Error bounds on the dipole moment μ_z of NaCN

NaCN is linear, in the order Na–C–N along z. It has Na–C = 2.23 Å and C–N = 1.17 Å. Ĥ is the Coulomb Hamiltonian of 10 electrons (14 more are frozen) in 9 orbitals: 6σ² 7σ² 8σ² 2π⁴ of Hartree–Fock (RHF) in cc-pVDZ, and the span of their 4 most occupied MP2 natural virtuals. Its rounded integrals define a finite-basis problem, not the continuum one. Energies are in mEh, with totals counted from E(RHF) = −254.182 Eh. The Fock levels are 6σ −1104 (58% on N), 7σ −525 (62% on N), 8σ −400 (50% on C), 2π −367 (55% on N), 3π 423 (54% on C), 9σ 620 and 10σ 1248 (56% on C). Percentages are uncertified weights of orbitals on atoms and, below, of vectors in excitations i → a of the RHF determinant (only the largest are listed).

ψ is the lowest of 1436 ¹A₁ states (in C₂v), and A is the dipole moment μ_z, Σqz over all charges q, about the centre of nuclear charge (in D). Operators are projected on these states. Enclose ⟨A⟩ in ψ from the means E, a and standard deviations σ, Δ of Ĥ, A in trial states φ: Ritz vectors in the Hartree–Fock determinant's Krylov spaces. A sharp floor under the second level may be used. Bounds are rounded outwards. Widths are taken from the printed bounds; other table entries, intermediate steps and diagnostics use unrounded values.

As an exception, ratios quoted in the text come from the printed numbers. Bounds on sin θ are rounded up, and the worst-case cos θ down.

The one-electron matrix of A has the rounded eigenvalues −10.82, −8.86 (×2), −7.68, −4.85, −3.28 (×2), −2.7, −0.26, and the frozen electrons add 50.09. Filling the unrounded ones from either end with 5 pairs gives A₋ = −32.1 ≤ A ≤ A₊ = 21.4. Shell by shell, RHF gives 50.092 (frozen electrons) − 2×6.767 (6σ) − 2×6.728 (7σ) − 2×4.212 (8σ) − 4×6.427 (2π) ≈ −11.03. The determinant's Δ² = 4×2.77² (2π → 3π) + 2×1.70² (8σ → 10σ) + 2×0.902² (6σ → 10σ) + 2×0.691² (8σ → 9σ) + 2×0.529² (7σ → 9σ) + … ≈ 6.29², and its σ² = 542² is 34% 2π² → 3π², 17% 8σ 2π → 3π 10σ and 16% 6σ 2π → 3π 10σ. The second ¹A₁ level (96% 2π → 3π), rounded down, is β = 273. A verified Cholesky factorization of Ĥ − β plus a rank-one term proves that only ψ lies below it (this step needs the whole matrix, and is not timed below).

Write ψ = φ cos θ + χ sin θ, with χ ⊥ φ. Any admixture of levels above β adds to the spread of φ's energy, so (Temple, Eckart) tan θ ≤ σ/(β − E), which for Krylov 2 is 234.5/(273 + 113.8): at worst, sin θ = 0.519 and cos θ = 0.8547. If B ⪰ 0 has mean b in φ, Cauchy–Schwarz gives ⟨B⟩ ≥ ⟨ψ|B|φ⟩²/b ≥ (b cos θ − Δ sin θ)²/b for a positive bracket (Weinhold). Here a = −10.97 and Δ = 5.315. For B = A + 32.1 the bracket is 21.13×0.8547 − 5.315×0.519 = 15.30, so ⟨A⟩ ≥ −32.1 + 15.30²/21.13 ≈ −21.0. For B = 21.4 − A the bracket is 32.37×0.8547 − 5.315×0.519 = 24.91, so ⟨A⟩ ≤ 21.4 − 24.91²/32.37 ≈ 2.3.

The same steps for each trial state, with the milliseconds taken to find it, give:
φ | dimension | ms | E | σ | a | Δ | sin θ ≤ | lower | upper
RHF | 1 | <0.1 | 0.0 | 542 | −11.03 | 6.29 | 0.894 | −31.4 | 19.0
Krylov 2 | 2 | 2 | −113.8 | 234 | −10.97 | 5.32 | 0.519 | −21.0 | 2.3
Krylov 4 | 4 | 3 | −135.2 | 76.8 | −10.92 | 4.97 | 0.186 | −13.5 | −8.0
Krylov 6 | 6 | 5 | −137.1 | 27.6 | −10.90 | 4.94 | 0.0671 | −11.7 | −10.1
Krylov 8 | 8 | 6 | −137.4 | 10.8 | −10.89 | 4.93 | 0.0263 | −11.17 | −10.61
Krylov 12 | 12 | 9 | −137.4 | 0.719 | −10.891 | 4.93 | 0.00176 | −10.909 | −10.873
Krylov 16 | 16 | 11 | −137.4 | 0.0535 | −10.8912 | 4.93 | 0.000131 | −10.8926 | −10.8899

The RHF value, −11.02999, is first excluded by Krylov 12, and Krylov 16 proves that correlation in this space raises ⟨A⟩ by 0.1373 to 0.1401 D. ⟨A⟩ is negative, as Krylov 4 is the first to prove, so that the N end is the negative one. The width at Krylov 16 is 1.9% of 0.139, the distance from RHF's −11.030 to the uncertified true −10.891.

Diagonalization (uncertified) gives E₀ = −137.45 and ⟨A⟩ = −10.89133, and locates the slack. For some of the trial states, the table compares the bound on sin θ that an exact E₀ would allow with the true value, and then shows what the error χ is made of and how much it changes ⟨A⟩:
φ | E − E₀ | Eckart's √((E − E₀)/(β − E₀)) | true sin θ | χ | unsigned cosine of χ and (A − a)φ | linear term, sin 2θ ⟨χ, Aφ⟩ | ⟨A⟩ − a
Krylov 2 | 24 | 0.24 | 0.13 | 75% doubles | 0.037 | 0.049 | 0.074
Krylov 4 | 2.3 | 0.075 | 0.043 | 78% doubles | 0.051 | 0.022 | 0.026
Krylov 6 | 0.34 | 0.029 | 0.019 | 81% doubles | 0.064 | 0.012 | 0.012
Krylov 8 | 0.054 | 0.012 | 0.0070 | 82% doubles | 0.043 | 0.0030 | 0.0030
Krylov 12 | 0.00019 | 0.00068 | 0.00034 | 77% doubles | 0.089 | −0.00030 | −0.00030

At Krylov 4, the bound on sin θ is 4.3 times the truth: it allows for an error only 410 above E₀, while the root-mean-square excitation is 1770. For Krylov 4, (A − a)φ is 87% singles and χ mainly doubles, and taking the two as parallel overstates the linear term 20-fold.

With Krylov 16's sin θ ≤ 0.000131, other observables are bounded too:
observable | range | RHF | a | Δ | lower | upper
occupation of 3π, the number of electrons in that shell | [0, 4] | 0 | 0.12159 | 0.473 | 0.12146 | 0.12172
inverse-distance sum at N, Σ1/r over the active electrons, with r measured from the N nucleus (in a₀⁻¹) | [3.87, 10.2] | 7.1285 | 7.12593 | 0.734 | 7.12574 | 7.12613

Varying Na–C, with new orbitals, Krylov 16 gives:
Na–C | β − E | σ | sin θ ≤ | range | a | Δ | lower | upper
1.90 Å | 405 | 0.0631 | 0.000157 | [−31.5, 20] | −9.5598 | 4.79 | −9.5613 | −9.5582
2.23 Å | 410 | 0.0535 | 0.000131 | [−32.1, 21.4] | −10.8912 | 4.93 | −10.8926 | −10.8899
2.60 Å | 415 | 0.0854 | 0.000206 | [−33.6, 22.6] | −12.4791 | 5.10 | −12.4813 | −12.4770
3.00 Å | 418 | 0.149 | 0.000356 | [−35.5, 22.6] | −14.3200 | 5.25 | −14.3238 | −14.3163
3.60 Å | 421 | 0.178 | 0.000423 | [−38.5, 21.1] | −17.2981 | 5.38 | −17.3027 | −17.2935

So ⟨A⟩ falls at each step from 1.90 Å to 3.60 Å.